The 5dδ level of OH⁸⁺ at R = 6 bohr

An electron in ℝ³ has H = −½Δ − 8/r_A − 1/r_B in atomic units, with A and B fixed 6 apart. In ξ = (r_A+r_B)/6 and η = (r_B−r_A)/6, 5dδ has axial angular momentum m = 2, 2 nodes in ξ and no node in η. We enclose the 5dδ eigenvalue E.

Bounds are rounded outwards (lower ones down, upper ones up). Gaps and percentages come from the printed numbers, unless stated otherwise.

At R = 0 the level is the 5d state of charge 9, at −81/50. At large R, 5dδ becomes A's n = 5 parabolic state with n₁ = 2, n₂ = 0, at −32/25. The multipole series −32/25 − 1/R + 15/(8R²) estimates −1.3946, without proof.

With E = −(1/18)p², 2r_Ar_B(H−E) splits into
X = −∂(ξ²−1)∂ + 4/(ξ²−1) + p²(ξ²−1) − 54ξ on ξ > 1 and Y = −∂(1−η²)∂ + 4/(1−η²) + p²(1−η²) − 42η on |η| < 1.
Let α be X's third eigenvalue, and β Y's lowest. Both grow with p, and they cancel at the p of 5dδ. So any p and λ with α ≥ λ ≥ −β prove E ≥ −(1/18)p², and the reverse inequalities prove the reverse.

For a lower bound take p = 5.05 and λ = 3, and put ν = 54/2p = 540/101 and x = 10.1(ξ−1). Expand in Laguerre functions, f = x e^(−x/2) Σ cₖLₖ⁽²⁾(x), whose squared norms go as the binomials C(k+2,2). X is the diagonal 20.2(k+3/2) − ν(ν−1) − 54, plus D†D with D = x d/dx + x/2 − 439/101, minus 20.2/(x+20.2). D†D is a sum of squares that link neighbouring k. The last term is −1 plus more squares, since f²x/(x+20.2) is the minimum of (f−d)² + xd²/20.2 over a second series d with coefficients dₖ. Dropping the squares that reach k ≥ 4 can only lower X − 3. It leaves a diagonal tail ≥ 29.8 and this form, exact in the proof and rounded here:
−50.94c₀² − 92.22c₁² − 63.23c₂² + 96.61c₃² + (3.347c₀ + 3c₁)² + 3(2.347c₁ + 4c₂)² + 6(1.347c₂ + 5c₃)² + (c₀ − d₀)² + 3(c₁ − d₁)² + 6(c₂ − d₂)² + 10(c₃ − d₃)² + 0.1485(d₀ − d₁)² + 0.5941(d₁ − d₂)² + 1.485(d₂ − d₃)².
Gaussian elimination, here and below on the exact form, gives the pivots 1.15 (d₀), −39.6 (c₀), 3.72 (d₁), −63.6 (c₁), 7.99 (d₂), 9.27 (c₂), 11.1 (d₃), 78.4 (c₃). Each negative one counts an eigenvalue under λ, and with 2 negative pivots, α ≥ 3.

On series Σ (2l+1)uₗPₗ⁽²⁾(η) of associated Legendre functions, Y + 3 has the form Σ C(l+2,4)[(2l+1)(l²+l−39)uₗ² + 42(l+3)(uₗ−uₗ₊₁)² + 25.5025(l+3)(l+4)(uₗ−uₗ₊₂)²/(2l+3)]. Dropping the squares that reach l ≥ 10 leaves a tail ≥ 71 and this symmetric 8×8 band matrix:
l | diagonal | to l+1 | to l+2 | pivot
2 | 154.3 | −210 | −109.3 | 154
3 | 1120 | −1260 | −595.1 | 834
4 | 5162 | −4410 | −1947 | 2705
5 | 18244 | −11760 | −4944 | 6982
6 | 53609 | −26460 | −10711 | 17090
7 | 137246 | −52920 | −20792 | 51253
8 | 278461 | −97020 | – | 157708
9 | 437582 | – | – | 325203
With no negative pivot, β ≥ −3 and E ≥ −(1/18)(5.05)² ≥ −1.417.

For an upper bound keep every square, but set the coefficients with k ≥ 4 or l ≥ 10 to zero, which can only raise α and β. At p = 5, λ = 2.5 and ν = 27/5, X − 2.5 gives
−51.26c₀² − 93.78c₁² − 67.56c₂² + 87.4c₃² + (3.4c₀ + 3c₁)² + 3(2.4c₁ + 4c₂)² + 6(1.4c₂ + 5c₃)² + 10(0.4c₃)² + (c₀ − d₀)² + 3(c₁ − d₁)² + 6(c₂ − d₂)² + 10(c₃ − d₃)² + 0.15(d₀ − d₁)² + 0.6(d₁ − d₂)² + 1.5(d₂ − d₃)² + 3d₃²,
with pivots 1.15 (d₀), −39.6 (c₀), 3.73 (d₁), −64.3 (c₁), 8.01 (d₂), 6.26 (c₂), 14.0 (d₃), −33.0 (c₃), so α < 2.5. Y + 2.5 gives Σ C(l+2,4)[(2l+1)(l²+l−39.5)uₗ² + 42(l+3)(uₗ−uₗ₊₁)² + 25(l+3)(l+4)(uₗ−uₗ₊₂)²/(2l+3)], which is about −63021 at (u₂, u₃, u₄, u₅, u₆, u₇, u₈, u₉) = (100, 61, 31, 13, 5, 2, 0, 0). So β < −2.5 and E < −1.388.

Keeping N Laguerre and L Legendre terms, and tuning p, gives these bounds on E. The spreads are the distances between the two bounds on α, and on β, at the true p.
N | L | α spread | β spread | lower | upper | gap/(−E) | time
0 | 0 | – | – | −2.91 | none | – | 5 ms
4 | 2 | 0.006 | 43 | −2.33 | −1.12 | 86% | 9 ms
4 | 4 | 0.006 | 17 | −1.82 | −1.35 | 34% | 7 ms
4 | 6 | 0.006 | 2 | −1.444 | −1.398 | 3.3% | 7 ms
4 | 8 | 0.006 | 0.04 | −1.40254 | −1.40154 | 0.071% | 7 ms
5 | 10 | 2×10⁻⁵ | 0.0003 | −1.4016699 | −1.4016616 | 0.00059% | 8 ms
5 | 12 | 2×10⁻⁵ | 1×10⁻⁶ | −1.40166264 | −1.40166215 | 3.5×10⁻⁵% | 10 ms
6 | 12 | 2×10⁻⁷ | 1×10⁻⁶ | −1.401662355 | −1.401662315 | 2.9×10⁻⁶% | 10 ms
The first row, with no squares, solves 14p + 27/p − 729/p² = 91. With long cuts but one whole group of squares omitted, the bound is −1.74 without p²(1−η²) (24% too low), −1.70 without 42(1−η) (21% too low), −1.64 without D†D (17% too low) and −1.4067 without the differences of the dₖ (0.36% too low). The estimate −1.3946 was 0.50% too high.

Uncertified, the eigenfunctions of X and Y for 5dδ have ⟨ξ⟩ = 1.677, ⟨ξ²⟩ = 3.096, ⟨η⟩ = 0.758 and ⟨η²⟩ = 0.594. So ⟨1/r_A⟩ = (1/3)(1.677 + 0.758)/(3.096 − 0.594) = 0.324, ⟨1/r_B⟩ = (1/3)(1.677 − 0.758)/(3.096 − 0.594) = 0.122. Their unrounded values give ⟨−½Δ⟩ = 1.32 and, by the virial theorem, dE/dR = 0.014.

Changing the number of ξ nodes from 2, cuts that reach a gap of 0.01% before rounding give:
level | ξ, η nodes | p | N | L | E
3dδ | 0, 0 | 8.2 | 2 | 11 | [−3.7201, −3.7197]
4dδ | 1, 0 | 6.2 | 3 | 10 | [−2.1437, −2.1434]
5dδ | 2, 0 | 5.0 | 5 | 9 | [−1.4018, −1.4016]
6dδ | 3, 0 | 4.2 | 6 | 9 | [−0.99098, −0.99095]
7dδ | 4, 0 | 3.6 | 7 | 8 | [−0.73882, −0.73875]
Written as −81/(2(n−δ)²), their midpoints have the quantum defects δ ≈ −0.300, −0.347, −0.375, −0.393 and −0.404.